OHe⁸⁺ at a bond length of 0.2: a lower bound from the local energy of a Jastrow function, built term by term from a shortlist

Two electrons move around these fixed nuclei, with positions (x, y, z) in bohr:
  1: charge 8 at (0, 0, −0.003)
  2: charge 2 at (0, 0, 0.197)
E is the ground-state energy. In atomic units, without the constant repulsion between the nuclei, H = −∇²/2 + V, where ∇ acts on the coordinates of both electrons, u is the distance between them, and V is 1/u plus the sum over electrons and nuclei of −(charge)/(distance). Write Δ for ∇².
A variational calculation with many Gaussians gives −77.687, a little above E (computed). The task is to prove a lower bound without a basis set.

Terms that are alike share a coefficient, and are written as sums:
  Σ is over all the nuclei
  Σ_A is over nucleus 1
  Σ_B is over nucleus 2
  Σ_K is over the pair (1, 2), 0.20 apart
Inside a sum, a is an electron's distance from the first nucleus and b from the second. So |∇a| = 1 and Δa = 2/a, and c = ∇a·∇b is the cosine of the angle between the directions to the two nuclei. Also r² = x² + y² + z². A term for one electron stands for its sum over both.
Terms for both electrons depend on u and, inside a sum, on the electrons' distances a₁ and a₂ from the nucleus, on Hylleraas's coordinates s = a₁ + a₂ and t = a₁ − a₂, and on the scalar product h of their positions measured from it. In those terms p = a₁a₂, and c is instead h/p, the cosine of the angle between the electrons. Then
  |∇s|² = 2, |∇t|² = 2, |∇u|² = 2, |∇h|² = (s² + t²)/2, ∇s·∇t = 0, ∇s·∇u = s(1 − c)/u, ∇s·∇h = sc, ∇t·∇u = t(1 + c)/u, ∇t·∇h = −tc, ∇u·∇h = −u, Δs = 2s/p, Δt = −2t/p, Δu = 4/u, Δh = 0.

The local energy of φ = exp(−S) is
  W = Hφ/φ = V + ΔS/2 − |∇S|²/2.
For any state ψ, integration by parts gives ⟨ψ|H − W|ψ⟩ = ∫|∇ψ − ψ∇φ/φ|²/2 ≥ 0, so E ≥ inf W (Barta's inequality). Here S must be finite inside the region. It may have cusps, but no kink across a surface, which would add a delta function to W. W is concave in the coefficients of S, so optimizing them is a convex problem with one constraint for each configuration, and only a few constraints are active. Adding a multiple of f to S changes W at the rate Δf/2 − ∇S·∇f. It can raise the best bound by at most its coefficient times the sum of these rates, weighted by the active constraints' Lagrange multipliers. Limits are for ε → 0⁺. Where W diverges, the constraint is that its leading coefficient is not negative, and the rates are those of that coefficient. The rates use the printed coefficients. Multipliers and optimized values are only computed. The multipliers add up to 1, apart from those where W diverges, and negligible ones are left out. “Proved” means that W ≥ the bound was verified for all configurations by interval arithmetic on boxes, with 1/r as a coordinate far away, and with each pole bounded through its coefficient. In six dimensions that is costly, so only the last S is proved. To keep it affordable, the optimization holds the coefficient of each pole at a nucleus above 0.096, and that of 1/u above 0.15. The proved bound is rounded down, and the gaps and the final percentage come from the printed energies.

Start with S = α Σ_A(a) + β Σ_B(a), a product of orbitals on all the nuclei. W's poles at the nuclei must not be negative, so α ≥ 8 and β ≥ 2. But far away all the ∇a are parallel, so |∇S|² tends to at least 200, and the best bound is only −100. S needs each cusp only near its own nucleus.

The first new term comes from a scan of logarithms and reciprocals of sums over the nuclei, with constants sized from the charges and the variational calculation. Every candidate in turn is added, with all the coefficients roughly optimized, and one is picked by how much of the gap to the computed E it closes, with a penalty for its length. The other candidates shown are sampled afterwards, favouring those that gain, but leaving out any that beat it or nearly tie.

Round 1. About 60 candidates are tried for a term γf, including these:
  f = ln(5 Σ_A(exp(−4a)) + Σ_B(exp(−4a))).
  f = ln(Σ(exp(−8a))), for which, with m for the sum, ∇m = Σ((−8 exp(−8a))∇a), Δm = Σ((64 − 16/a) exp(−8a)) and Δf = Δm/m − |∇m|²/m².
  f = ln(0.2 Σ_A(exp(−4a)) + Σ_B(exp(−4a))).
With all the coefficients optimized again:
  f | best γ | bound
  ln(5 Σ_A(exp(−4a)) + Σ_B(exp(−4a))) | −1.7 | −80.8
  ln(Σ(exp(−8a))) | −0.28 | −81.4
  ln(0.2 Σ_A(exp(−4a)) + Σ_B(exp(−4a))) | −1.7 | −83.2
Keep ln(5 Σ_A(exp(−4a)) + Σ_B(exp(−4a))), so that S = α Σ_A(a) + β Σ_B(a) + γ ln(5 Σ_A(exp(−4a)) + Σ_B(exp(−4a))).
Refined further, the optimum has γ ≈ −1.69, β ≈ 0.0163 and α ≈ 1.9, and before rounding gives inf W ≈ −80.8 (computed), which leaves a gap of 3.1 to the computed E.
At the optimum, the active constraints are:
  (1) electron 1 at (−0.172, 0, 0.067), 0.19 from nucleus 1; electron 2 at (0.173, 0, 0.066), 0.19 from nucleus 1; u ≈ 0.35: multiplier 1
  (2) electron 1 at (ε, 0, −0.003), on nucleus 1; electron 2 at (0.24, 0, 0.51), 0.39 from nucleus 2; u ≈ 0.57: εW → α − 3.67γ − 8 (to three digits), multiplier 5.6
  (3) electron 1 at (ε, 0, 0.197), on nucleus 2; electron 2 at (0.7, 0, −0.17), 0.72 from nucleus 1; u ≈ 0.79: εW → β − 1.23γ − 2 (to three digits), multiplier 0.73

Later terms often gain nothing until others are there, so a larger search, which is not shown, first makes a shortlist. From about 210 simple terms, sized in the same way, it adds many to S, picking each to reduce the mean square of W's shortfall below a goal near the computed E. It then drops the least useful of them until 10 are left, and repeats the adding and dropping twice more.
The later rounds go back to the S of round 1, and only decide in what order to add these terms, and when to stop. Each optimizes roughly with every unused one, then fully with the three that look best, and keeps the best of those. Their pairs are tried too, and the best pair is kept instead if it does clearly better and none of the three gains much alone. Only then are the pairs shown, without near-ties. A few other terms are drawn at random for comparison. They are never kept, and are left out if they nearly tie with the best of the three, or beat it.

Round 2. The shortlist has 10 candidates for a term δf, and these look best:
  f = Σ_A(u²/(0.3 + s)), Δf = Σ_A(12/(0.3 + s) − 4s(1 − c)/(0.3 + s)² − 2su²/(p(0.3 + s)²) + 4u²/(0.3 + s)³).
  f = Σ(h/(0.3 + s)³), Δf = Σ(−6hs/(p(0.3 + s)⁴) − 6sc/(0.3 + s)⁴ + 24h/(0.3 + s)⁵).
  f = u/(0.5 + u), Δf = 4/(u(0.5 + u)) − 8/(0.5 + u)² + 4u/(0.5 + u)³.
Others, for comparison:
  f = Σ_A(a²/(0.5 + a)), Δf = Σ_A(6/(0.5 + a) − 6a/(0.5 + a)² + 2a²/(0.5 + a)³).
  f = Σ_A(√(0.02 + a²)), Δf = Σ_A(3/√(0.02 + a²) − a²/((0.02 + a²)√(0.02 + a²))).
  f = Σ_B(h/(0.3 + s)²), Δf = Σ_B(−4hs/(p(0.3 + s)³) − 4sc/(0.3 + s)³ + 12h/(0.3 + s)⁴).
With all the coefficients optimized again:
  f | rates at (1), (2), (3) | weighted sum | best δ | bound
  Σ_A(u²/(0.3 + s)) | −7.9, −0.43, 0 | −10 | −0.056 | −80.4
  Σ(h/(0.3 + s)³) | 17, 0, 0 | 17 | 0.030 | −80.3
  u/(0.5 + u) | −8.7, 0, 0 | −8.7 | −0.13 | −80.0
  Σ_A(a²/(0.5 + a)) | −1.1, 0, 0 | −1.1 | −0.19 | −80.7
  Σ_A(√(0.02 + a²)) | −2.9, 0, 0 | −2.9 | −0.10 | −80.6
  Σ_B(h/(0.3 + s)²) | 6.5, 0, 0 | 6.5 | 0.077 | −80.3
Keep u/(0.5 + u), so that S = α Σ_A(a) + β Σ_B(a) + γ ln(5 Σ_A(exp(−4a)) + Σ_B(exp(−4a))) + δu/(0.5 + u).
Refined further, the optimum has δ ≈ −0.122, γ ≈ −1.71, β ≈ −0.00597 and α ≈ 1.83, and before rounding gives inf W ≈ −80.04 (computed), which leaves a gap of 2.4.
At the optimum, the active constraints are:
  (1) electron 1 at (0.079, 0, 0.045), 0.092 from nucleus 1; electron 2 at (0.578, 0, 0.536), 0.67 from nucleus 2; u ≈ 0.70: multiplier 1
  (2) electron 1 at (ε, 0, −0.003), on nucleus 1; electron 2 at (1.2, 0, −1.5), 1.9 from nucleus 1; u ≈ 1.9: εW → α − 3.67γ − 8 (to three digits), multiplier 4.3
  (3) electron 1 at (ε, 0, 0.197), on nucleus 2; electron 2 at (0.6/ε, 0, 0.8/ε), far away: εW → β − 1.23γ − 2 (to three digits), multiplier 1.4

Round 3. The shortlist has nine candidates for a term ηf, and these look best:
  f = Σ_A(t²/(0.3 + s)²), Δf = Σ_A(4/(0.3 + s)² − 4t²/(p(0.3 + s)²) − 4st²/(p(0.3 + s)³) + 12t²/(0.3 + s)⁴).
  f = √(0.02 + r²), Δf = 3/√(0.02 + r²) − r²/((0.02 + r²)√(0.02 + r²)).
  f = Σ_K(1/(0.005 + ab)), Δf = Σ_K(−2a/(b(0.005 + ab)²) − 2b/(a(0.005 + ab)²) − 2c/(0.005 + ab)² + 2a²/(0.005 + ab)³ + 2b²/(0.005 + ab)³ + 4abc/(0.005 + ab)³).
Others, for comparison:
  f = Σ(h/(0.5 + s)³), Δf = Σ(−6hs/(p(0.5 + s)⁴) − 6sc/(0.5 + s)⁴ + 24h/(0.5 + s)⁵).
  f = Σ_B(1/(0.02 + a²)), Δf = Σ_B(8a²/(0.02 + a²)³ − 6/(0.02 + a²)²).
With all the coefficients optimized again:
  f | rates at (1), (2), (3) | weighted sum | best η | bound
  Σ_A(t²/(0.3 + s)²) | −4.9, −1.5, 0 | −11 | −0.093 | −79.84
  √(0.02 + r²) | −3.3, 0, 0 | −3.3 | −0.25 | −79.78
  Σ_K(1/(0.005 + ab)) | 1800, −8000, −8000 | −44000 | −0.0000064 | −79.85
  Σ(h/(0.5 + s)³) | −4.8, 0, 0 | −4.8 | −0.052 | −79.87
  Σ_B(1/(0.02 + a²)) | −150, 0, 0 | −150 | no gain (meaning under about 1% of what is left to gain)
Keep √(0.02 + r²), so that S = α Σ_A(a) + β Σ_B(a) + γ ln(5 Σ_A(exp(−4a)) + Σ_B(exp(−4a))) + δu/(0.5 + u) + η√(0.02 + r²).
Refined further, the optimum has η ≈ −0.25, δ ≈ −0.144, γ ≈ −1.64, β ≈ 0.0796 and α ≈ 2.17, and before rounding gives inf W ≈ −79.78 (computed), which leaves a gap of 2.1.
At the optimum, the active constraints are:
  (1) electron 1 at (0.07, 0, 0.013), 0.072 from nucleus 1; electron 2 at (0.296, 0, 0.255), 0.30 from nucleus 2; u ≈ 0.33: multiplier 0.7
  (2) electron 1 at (0.074, 0, 0.012), 0.076 from nucleus 1; electron 2 at (0.046, 0.001, 0.332), 0.14 from nucleus 2; u ≈ 0.32: multiplier 0.3
  (3) electron 1 at (ε, 0, 0.197), on nucleus 2; electron 2 at (0.6/ε, 0, 0.8/ε), far away: εW → β − 1.23γ − 2 (to three digits), multiplier 0.18

Round 4. The shortlist has eight candidates for a term ζf, and these look best:
  f = Σ_A(t²/(0.5 + s + u)²), Δf = Σ_A(4/(0.5 + s + u)² − 4t²/(p(0.5 + s + u)²) − 8t²(2 + c)/(u(0.5 + s + u)³) − 4st²/(p(0.5 + s + u)³) + 12st²(1 − c)/(u(0.5 + s + u)⁴) + 24t²/(0.5 + s + u)⁴).
  f = Σ_A(t²/(0.3 + s)²).
  f = Σ(h/(0.3 + s)³).
Others, for comparison:
  f = Σ_A(ln(0.5 + s + u)), Δf = Σ_A(4/(u(0.5 + s + u)) + 2s/(p(0.5 + s + u)) − 4/(0.5 + s + u)² − 2s(1 − c)/(u(0.5 + s + u)²)).
  f = √(1/200 + r²), Δf = 3/√(1/200 + r²) − r²/((1/200 + r²)√(1/200 + r²)).
With all the coefficients optimized again:
  f | rates at (1), (2), (3) | weighted sum | best ζ | bound
  Σ_A(t²/(0.5 + s + u)²) | −4.2, −2.3, 0 | −3.6 | −0.22 | −79.28
  Σ_A(t²/(0.3 + s)²) | −7.5, −5.4, 0 | −6.9 | −0.076 | −79.44
  Σ(h/(0.3 + s)³) | −14, 2.7, 0 | −9.0 | −0.031 | −79.56
  Σ_A(ln(0.5 + s + u)) | 2.04, −3.46, 0 | 0.39 | 0.064 | −79.76
  √(1/200 + r²) | 1.1, 0.84, 0 | 1.0 | 0.30 | −79.57
Keep Σ_A(t²/(0.5 + s + u)²), so that S = α Σ_A(a) + β Σ_B(a) + γ ln(5 Σ_A(exp(−4a)) + Σ_B(exp(−4a))) + δu/(0.5 + u) + η√(0.02 + r²) + ζ Σ_A(t²/(0.5 + s + u)²).
Refined further, the optimum has ζ ≈ −0.213, η ≈ −0.196, δ ≈ −0.197, γ ≈ −1.64, β ≈ 0.0743 and α ≈ 2.08, and before rounding gives inf W ≈ −79.28 (computed), which leaves a gap of 1.6.
At the optimum, the active constraints are:
  (1) electron 1 at (0.06, 0.02, 0), 0.063 from nucleus 1; electron 2 at (−0.9/ε, 0, 0.5/ε), far away: multiplier 0.51
  (2) electron 1 at (0.074, 0, 0.016), 0.076 from nucleus 1; electron 2 at (0.17, 0, 0.152), 0.18 from nucleus 2; u ≈ 0.17: multiplier 0.25
  (3) electron 1 at (0.12, 0, 0.04), 0.13 from nucleus 1; electron 2 at (−0.12, 0, 0.04), 0.13 from nucleus 1; u ≈ 0.24: multiplier 0.24
  (4) electron 1 at (ε, 0, 0.197), on nucleus 2; electron 2 at (0.09, 0, 0), 0.090 from nucleus 1; u ≈ 0.22: εW → β − 1.23γ − 2 (to three digits), multiplier 1.6

Round 5. The shortlist has seven candidates for a term κf, and these look best:
  f = Σ_K(ln(0.05 + ab)), Δf = Σ_K(2a/(b(0.05 + ab)) + 2b/(a(0.05 + ab)) + 2c/(0.05 + ab) − a²/(0.05 + ab)² − b²/(0.05 + ab)² − 2abc/(0.05 + ab)²).
  f = Σ_A(t²/(0.3 + s)²).
  f = Σ_B(√(0.05 + a²)), Δf = Σ_B(3/√(0.05 + a²) − a²/((0.05 + a²)√(0.05 + a²))).
Others, for comparison:
  f = Σ_K((a − b)⁴), Δf = Σ_K(8(a − b)³/a − 8(a − b)³/b + 24(1 − c)(a − b)²).
  f = Σ_K(ab/(0.5 + a + b)), Δf = Σ_K(2a/(b(0.5 + a + b)) + 2b/(a(0.5 + a + b)) + 2c/(0.5 + a + b) − 2a(2 + c)/(0.5 + a + b)² − 2b(2 + c)/(0.5 + a + b)² + 4ab(1 + c)/(0.5 + a + b)³).
With all the coefficients optimized again:
  f | rates at (1), (2), (3), (4) | weighted sum | best κ | bound
  Σ_K(ln(0.05 + ab)) | 25, 8.2, 2.5, 4.0 | 22 | 0.031 | −79.10
  Σ_A(t²/(0.3 + s)²) | 0, −0.73, 6.5, 0 | 1.4 | 0.029 | −79.25
  Σ_B(√(0.05 + a²)) | −6.2, 4.6, 4.4, 0 | −0.96 | −0.019 | −79.26
  Σ_K((a − b)⁴) | 0.12, 0.15, 0.087, −0.032 | 0.068 | 0.55 | −79.26
  Σ_K(ab/(0.5 + a + b)) | −2.4, 0.73, 0.21, 0.29 | −0.53 | −0.17 | −79.23
Keep Σ_K(ln(0.05 + ab)), so that S = α Σ_A(a) + β Σ_B(a) + γ ln(5 Σ_A(exp(−4a)) + Σ_B(exp(−4a))) + δu/(0.5 + u) + η√(0.02 + r²) + ζ Σ_A(t²/(0.5 + s + u)²) + κ Σ_K(ln(0.05 + ab)).
Refined further, the optimum has κ ≈ 0.0325, ζ ≈ −0.329, η ≈ −0.135, δ ≈ −0.213, γ ≈ −1.58, β ≈ 0.0805 and α ≈ 2.16, and before rounding gives inf W ≈ −79.1 (computed), which leaves a gap of 1.4.
At the optimum, the active constraints are:
  (1) electron 1 at (0.104, 0, 0.005), 0.10 from nucleus 1; electron 2 at (0.003, 0, 0.371), 0.17 from nucleus 2; u ≈ 0.38: multiplier 0.48
  (2) electron 1 at (−0.13, 0, 0.03), 0.13 from nucleus 1; electron 2 at (0.13, 0, 0.03), 0.13 from nucleus 1; u ≈ 0.26: multiplier 0.27
  (3) electron 1 at (0.08, 0, 0.02), 0.083 from nucleus 1; electron 2 at (0.19, 0, 0.08), 0.21 from nucleus 1; u ≈ 0.13: multiplier 0.25
  (4) electron 1 at (ε, 0, −0.003), on nucleus 1; electron 2 at (0.9/ε, 0, −0.5/ε), far away: εW → α − 3.67γ + 4κ − 8 (to three digits), multiplier 2.1
  (5) electron 1 at (0.05, 0, 0.01), 0.052 from nucleus 1; electron 2 at (0.05 + 0.6ε, −0.1ε, 0.01 − 0.8ε), 0.052 from nucleus 1; u → 0: εW → 3.98δ + 0.995 (to three digits), multiplier 0.2

Round 6. The shortlist has six candidates for a term νf, and these look best:
  f = Σ_B(√(0.05 + a²)).
  f = Σ_A(t²/(0.3 + s)²).
  f = Σ_K(1/(0.005 + ab)).
With all the coefficients optimized again:
  f | rates at (1), (2), (3), (4), (5) | weighted sum | best ν | bound
  Σ_B(√(0.05 + a²)) | 0.74, 2.8, 3.3, 0, 0 | 1.9 | 0.21 | −78.83
  Σ_A(t²/(0.3 + s)²) | −0.48, 6.2, 1.6, 0, 0 | 1.8 | 0.074 | −79.01
  Σ_K(1/(0.005 + ab)) | 3700, 3800, 3800, −8000, 0 | −13000 | −0.000012 | −78.96
Keep Σ_B(√(0.05 + a²)), so that S = α Σ_A(a) + β Σ_B(a) + γ ln(5 Σ_A(exp(−4a)) + Σ_B(exp(−4a))) + δu/(0.5 + u) + η√(0.02 + r²) + ζ Σ_A(t²/(0.5 + s + u)²) + κ Σ_K(ln(0.05 + ab)) + ν Σ_B(√(0.05 + a²)).
Refined further, the optimum has ν ≈ 0.213, κ ≈ 0.0615, ζ ≈ −0.343, η ≈ −0.102, δ ≈ −0.21, γ ≈ −1.58, β ≈ −0.101 and α ≈ 2.04, and before rounding gives inf W ≈ −78.83 (computed), which leaves a gap of 1.1.
At the optimum, the active constraints are:
  (1) electron 1 at (0.154, 0, −0.003), 0.15 from nucleus 1; electron 2 at (−0.154, 0, −0.004), 0.15 from nucleus 1; u ≈ 0.31: multiplier 0.46
  (2) electron 1 at (0.077, 0, 0.028), 0.083 from nucleus 1; electron 2 at (0.235, 0, 0.045), 0.24 from nucleus 1; u ≈ 0.16: multiplier 0.36
  (3) electron 1 at (0.11, 0, −0.03), 0.11 from nucleus 1; electron 2 at (−0.07, 0, 0.47), 0.28 from nucleus 2; u ≈ 0.53: multiplier 0.16
  (4) electron 1 at (0, 0, 0.04), 0.043 from nucleus 1; electron 2 at (0, 0, 0.1), 0.097 from nucleus 2; u ≈ 0.060: multiplier 0.02
  (5) electron 1 at (ε, 0, −0.003), on nucleus 1; electron 2 at (0.9/ε, 0, −0.5/ε), far away: εW → α − 3.67γ + 4κ − 8 (to three digits), multiplier 2.1
  (6) electron 1 at (ε, 0, 0.197), on nucleus 2; electron 2 at (0, 0, 0.06), 0.063 from nucleus 1; u ≈ 0.14: εW → β − 1.23γ + 4κ − 2 (to three digits), multiplier 1.3

Round 7. The shortlist has five candidates for a term τf, and these look best:
  f = Σ_K(1/(0.005 + ab)).
  f = Σ_A(t²/(0.3 + s)²).
  f = Σ_A(u²/(0.3 + s)).
Others, for comparison:
  f = Σ_B(t²u/(0.3 + s)³), Δf = Σ_B(4t²(2 + c)/(u(0.3 + s)³) + 4u/(0.3 + s)³ − 4t²u/(p(0.3 + s)³) + 6st²(c − 1)/(u(0.3 + s)⁴) − 6st²u/(p(0.3 + s)⁴) + 24t²u/(0.3 + s)⁵).
  f = Σ_B(t²/(0.5 + s)), Δf = Σ_B(4/(0.5 + s) − 4t²/(p(0.5 + s)) − 2st²/(p(0.5 + s)²) + 4t²/(0.5 + s)³).
With all the coefficients optimized again:
  f | rates at (1), (2), (3), (4), (5), (6) | weighted sum | best τ | bound
  Σ_K(1/(0.005 + ab)) | 3200, 3200, 2900, −12000, −8000, −8000 | −24000 | −0.000015 | −78.67
  Σ_A(t²/(0.3 + s)²) | 5.4, −0.14, −0.17, 1.8, 0, 0 | 2.4 | 0.034 | −78.77
  Σ_A(u²/(0.3 + s)) | −8.2, 9.8, −8.4, 14, −1.0, 0 | −3.4 | no gain
  Σ_B(t²u/(0.3 + s)³) | 1.2, 0.98, 1.7, 2.6, 0, −0.66 | 0.37 | no gain
  Σ_B(t²/(0.5 + s)) | 2.0, 0.76, 1.8, 2.1, 0, −0.48 | 0.90 | no gain
Keep Σ_K(1/(0.005 + ab)), so that S = α Σ_A(a) + β Σ_B(a) + γ ln(5 Σ_A(exp(−4a)) + Σ_B(exp(−4a))) + δu/(0.5 + u) + η√(0.02 + r²) + ζ Σ_A(t²/(0.5 + s + u)²) + κ Σ_K(ln(0.05 + ab)) + ν Σ_B(√(0.05 + a²)) + τ Σ_K(1/(0.005 + ab)).
Refined further, the optimum has τ ≈ −0.0000148, ν ≈ 0.236, κ ≈ 0.0456, ζ ≈ −0.343, η ≈ −0.0995, δ ≈ −0.209, γ ≈ −1.52, β ≈ −0.0803 and α ≈ 2.27, and before rounding gives inf W ≈ −78.67 (computed), which leaves a gap of 0.98.
At the optimum, the active constraints with the largest multipliers, apart from those where W diverges, are:
  (1) electron 1 at (0.097, 0, −0.035), 0.10 from nucleus 1; electron 2 at (−0.044, 0.001, 0.458), 0.26 from nucleus 2; u ≈ 0.51: multiplier 0.54
  (2) electron 1 at (−0.105, 0, 0.021), 0.11 from nucleus 1; electron 2 at (0.105, 0, 0.021), 0.11 from nucleus 1; u ≈ 0.21: multiplier 0.13
  (3) electron 1 at (0, 0, 0.037), 0.040 from nucleus 1; electron 2 at (0.52/ε, 0, −0.85/ε), far away: multiplier 0.12
  (4) electron 1 at (0.067, 0, 0.017), 0.070 from nucleus 1; electron 2 at (0.173, 0, 0.049), 0.18 from nucleus 1; u ≈ 0.11: multiplier 0.12

Round 8. The shortlist has four candidates for a term ξf, and these look best:
  f = Σ_A(t²/(0.3 + s)²).
  f = Σ_A(u²/(0.3 + s)).
  f = Σ(h/(0.3 + s)³).
Another, for comparison:
  f = ln(Σ(exp(−15a))), for which, with m for the sum, ∇m = Σ((−15 exp(−15a))∇a), Δm = Σ((225 − 30/a) exp(−15a)) and Δf = Δm/m − |∇m|²/m².
With all the coefficients optimized again:
  f | best ξ | bound
  Σ_A(t²/(0.3 + s)²) | no gain
  Σ_A(u²/(0.3 + s)) | −0.023 | −78.62
  Σ(h/(0.3 + s)³) | no gain
  ln(Σ(exp(−15a))) | no gain
Some pairs, as ξf + θg:
  f | g | best ξ, θ | bound
  Σ_A(u²/(0.3 + s)) | Σ(h/(0.3 + s)³) | −0.033, −0.011 | −78.60
  Σ(h/(0.3 + s)³) | Σ_A(t²/(0.3 + s)²) | 0.0052, 0.018 | −78.65
  Σ_A(u²/(0.3 + s)) | Σ_A(t²/(0.3 + s)²) | −0.075, 0.14 | −78.52
Keep Σ_A(u²/(0.3 + s)) and Σ_A(t²/(0.3 + s)²), so that S = α Σ_A(a) + β Σ_B(a) + γ ln(5 Σ_A(exp(−4a)) + Σ_B(exp(−4a))) + δu/(0.5 + u) + η√(0.02 + r²) + ζ Σ_A(t²/(0.5 + s + u)²) + κ Σ_K(ln(0.05 + ab)) + ν Σ_B(√(0.05 + a²)) + τ Σ_K(1/(0.005 + ab)) + ξ Σ_A(u²/(0.3 + s)) + θ Σ_A(t²/(0.3 + s)²).
Refined further, the optimum has θ ≈ 0.148, ξ ≈ −0.0757, τ ≈ −0.0000158, ν ≈ 0.257, κ ≈ 0.0531, ζ ≈ −0.782, η ≈ 0.0261, δ ≈ −0.19, γ ≈ −1.49, β ≈ −0.0758 and α ≈ 2.3, and before rounding gives inf W ≈ −78.52 (computed), which leaves a gap of 0.83.
At the optimum, the active constraints are:
  (1) electron 1 at (0.105, 0, −0.01), 0.11 from nucleus 1; electron 2 at (0.116, 0, 0.434), 0.26 from nucleus 2; u ≈ 0.44: multiplier 0.62
  (2) electron 1 at (0.04, 0, 0.06), 0.075 from nucleus 1; electron 2 at (0.08, 0, −0.03), 0.084 from nucleus 1; u ≈ 0.098: multiplier 0.22
  (3) electron 1 at (0.03, 0, 0.03), 0.045 from nucleus 1; electron 2 at (3.2, 0, 3.1), 4.3 from nucleus 2; u ≈ 4.4: multiplier 0.14
  (4) electron 1 at (0.018, 0, 0.218), 0.028 from nucleus 2; electron 2 at (0.114, 0, 0.005), 0.11 from nucleus 1; u ≈ 0.23: multiplier 0.02
  (5) electron 1 at (ε, 0, 0.197), on nucleus 2; electron 2 at (0.03, 0, 0.06), 0.070 from nucleus 1; u ≈ 0.14: εW → β − 1.23γ + 4κ − 8000τ − 2 (to three digits), multiplier 0.13
  (6) electron 1 at (ε², 0, −0.003), on nucleus 1; electron 2 at (0.9ε, 0, 0.5ε − 0.003), on nucleus 1; u → 0: ε²W → α − 3.67γ + 4κ − 8000τ − 8 (to three digits), multiplier 0.077

Round 9. The shortlist has two candidates for a term ωf:
  f = Σ(h/(0.3 + s)³).
  f = Σ_A(h/(0.5 + s)), Δf = Σ_A(−2hs/(p(0.5 + s)²) − 2sc/(0.5 + s)² + 4h/(0.5 + s)³).
Others, for comparison:
  f = ln(Σ(1/(0.01 + a²))), for which, with m for the sum, ∇m = Σ((−2a/(0.01 + a²)²)∇a), Δm = Σ(8a²/(0.01 + a²)³ − 6/(0.01 + a²)²) and Δf = Δm/m − |∇m|²/m².
  f = z²/(1/200 + r²), Δf = 2/(1/200 + r²) − 14z²/(1/200 + r²)² + 8r²z²/(1/200 + r²)³.
  f = Σ(t²u/(0.5 + s)³), Δf = Σ(4t²(2 + c)/(u(0.5 + s)³) + 4u/(0.5 + s)³ − 4t²u/(p(0.5 + s)³) + 6st²(c − 1)/(u(0.5 + s)⁴) − 6st²u/(p(0.5 + s)⁴) + 24t²u/(0.5 + s)⁵).
With all the coefficients optimized again:
  f | rates at (1), (2), (3), (4), (5), (6) | weighted sum | best ω | bound
  Σ(h/(0.3 + s)³) | −0.33, −13, −0.61, 8.8, 0, 0 | −3.0 | −0.0096 | −78.50
  Σ_A(h/(0.5 + s)) | −0.68, −0.62, −7.0, −0.55, 0, 0 | −1.5 | −0.69 | −78.16
  ln(Σ(1/(0.01 + a²))) | 41, −79, −120, −180, 0, 0 | −12 | −0.0058 | −78.48
  z²/(1/200 + r²) | 50, −54, −1.5, 11, 0, 0 | 19 | no gain
  Σ(t²u/(0.5 + s)³) | 0.55, 1.3, −15, −6.5, −0.20, 0 | −1.6 | −0.035 | −78.48
Keep Σ_A(h/(0.5 + s)), so that S = α Σ_A(a) + β Σ_B(a) + γ ln(5 Σ_A(exp(−4a)) + Σ_B(exp(−4a))) + δu/(0.5 + u) + η√(0.02 + r²) + ζ Σ_A(t²/(0.5 + s + u)²) + κ Σ_K(ln(0.05 + ab)) + ν Σ_B(√(0.05 + a²)) + τ Σ_K(1/(0.005 + ab)) + ξ Σ_A(u²/(0.3 + s)) + θ Σ_A(t²/(0.3 + s)²) + ω Σ_A(h/(0.5 + s)).
Refined further, the optimum has ω ≈ −0.693, θ ≈ 0.21, ξ ≈ −0.321, τ ≈ −0.000018, ν ≈ 0.269, κ ≈ 0.0363, ζ ≈ −0.755, η ≈ 0.177, δ ≈ −0.188, γ ≈ −1.57, β ≈ −0.107 and α ≈ 2.03, and before rounding gives inf W ≈ −78.16 (computed), which leaves a gap of 0.47.
At the optimum, the active constraints with the largest multipliers, apart from those where W diverges, are:
  (1) electron 1 at (0.027, 0.116, −0.026), 0.12 from nucleus 1; electron 2 at (0.268, 0, 0.069), 0.28 from nucleus 1; u ≈ 0.28: multiplier 0.49
  (2) electron 1 at (0.053, 0, 0), 0.053 from nucleus 1; electron 2 at (0.06, 0, 0.104), 0.11 from nucleus 2; u ≈ 0.10: multiplier 0.23
  (3) electron 1 at (0.13, 0, −0.04), 0.14 from nucleus 1; electron 2 at (0.01, 0, 0.48), 0.28 from nucleus 2; u ≈ 0.53: multiplier 0.16
  (4) electron 1 at (0.036, 0, 0.007), 0.037 from nucleus 1; electron 2 at (−0.364, 0, 0.124), 0.37 from nucleus 2; u ≈ 0.42: multiplier 0.06

Round 10. The shortlist has one candidate for a term σf:
  f = Σ(h/(0.3 + s)³).
Others, for comparison:
  f = Σ_A(1/(0.005 + a²)), Δf = Σ_A(8a²/(0.005 + a²)³ − 6/(0.005 + a²)²).
  f = Σ_B(h/(0.5 + s)³), Δf = Σ_B(−6hs/(p(0.5 + s)⁴) − 6sc/(0.5 + s)⁴ + 24h/(0.5 + s)⁵).
  f = Σ_B(h/(0.1 + s)³), Δf = Σ_B(−6hs/(p(0.1 + s)⁴) − 6sc/(0.1 + s)⁴ + 24h/(0.1 + s)⁵).
With all the coefficients optimized again:
  f | best σ | bound
  Σ(h/(0.3 + s)³) | −0.027 | −78.10
  Σ_A(1/(0.005 + a²)) | no gain
  Σ_B(h/(0.5 + s)³) | −0.037 | −78.15
  Σ_B(h/(0.1 + s)³) | −0.0022 | −78.15
Keep Σ(h/(0.3 + s)³), so that S = α Σ_A(a) + β Σ_B(a) + γ ln(5 Σ_A(exp(−4a)) + Σ_B(exp(−4a))) + δu/(0.5 + u) + η√(0.02 + r²) + ζ Σ_A(t²/(0.5 + s + u)²) + κ Σ_K(ln(0.05 + ab)) + ν Σ_B(√(0.05 + a²)) + τ Σ_K(1/(0.005 + ab)) + ξ Σ_A(u²/(0.3 + s)) + θ Σ_A(t²/(0.3 + s)²) + ω Σ_A(h/(0.5 + s)) + σ Σ(h/(0.3 + s)³).
Refined further, the optimum has σ ≈ −0.027, ω ≈ −0.763, θ ≈ 0.208, ξ ≈ −0.376, τ ≈ −0.0000159, ν ≈ 0.303, κ ≈ 0.0325, ζ ≈ −0.719, η ≈ 0.175, δ ≈ −0.203, γ ≈ −1.62, β ≈ −0.141 and α ≈ 1.88, and before rounding gives inf W ≈ −78.1 (computed), which leaves a gap of 0.41.

With the coefficients rounded one at a time, optimizing the rest again, and with room left for the interval arithmetic,
  S = 1.884 Σ_A(a) − 0.134 Σ_B(a) − 1.623 ln(5 Σ_A(exp(−4a)) + Σ_B(exp(−4a))) − 0.204u/(0.5 + u) + 0.17√(0.02 + r²) − 0.7 Σ_A(t²/(0.5 + s + u)²) + 0.032 Σ_K(ln(0.05 + ab)) + 0.3 Σ_B(√(0.05 + a²)) − 0.000016 Σ_K(1/(0.005 + ab)) − 0.38 Σ_A(u²/(0.3 + s)) + 0.2 Σ_A(t²/(0.3 + s)²) − 0.77 Σ_A(h/(0.5 + s)) − 0.03 Σ(h/(0.3 + s)³)
is proved to give E ≥ −78.14. Without the electrons' repulsion the energy would be −82.78 (computed), so the bound recovers about 91% of what the repulsion adds.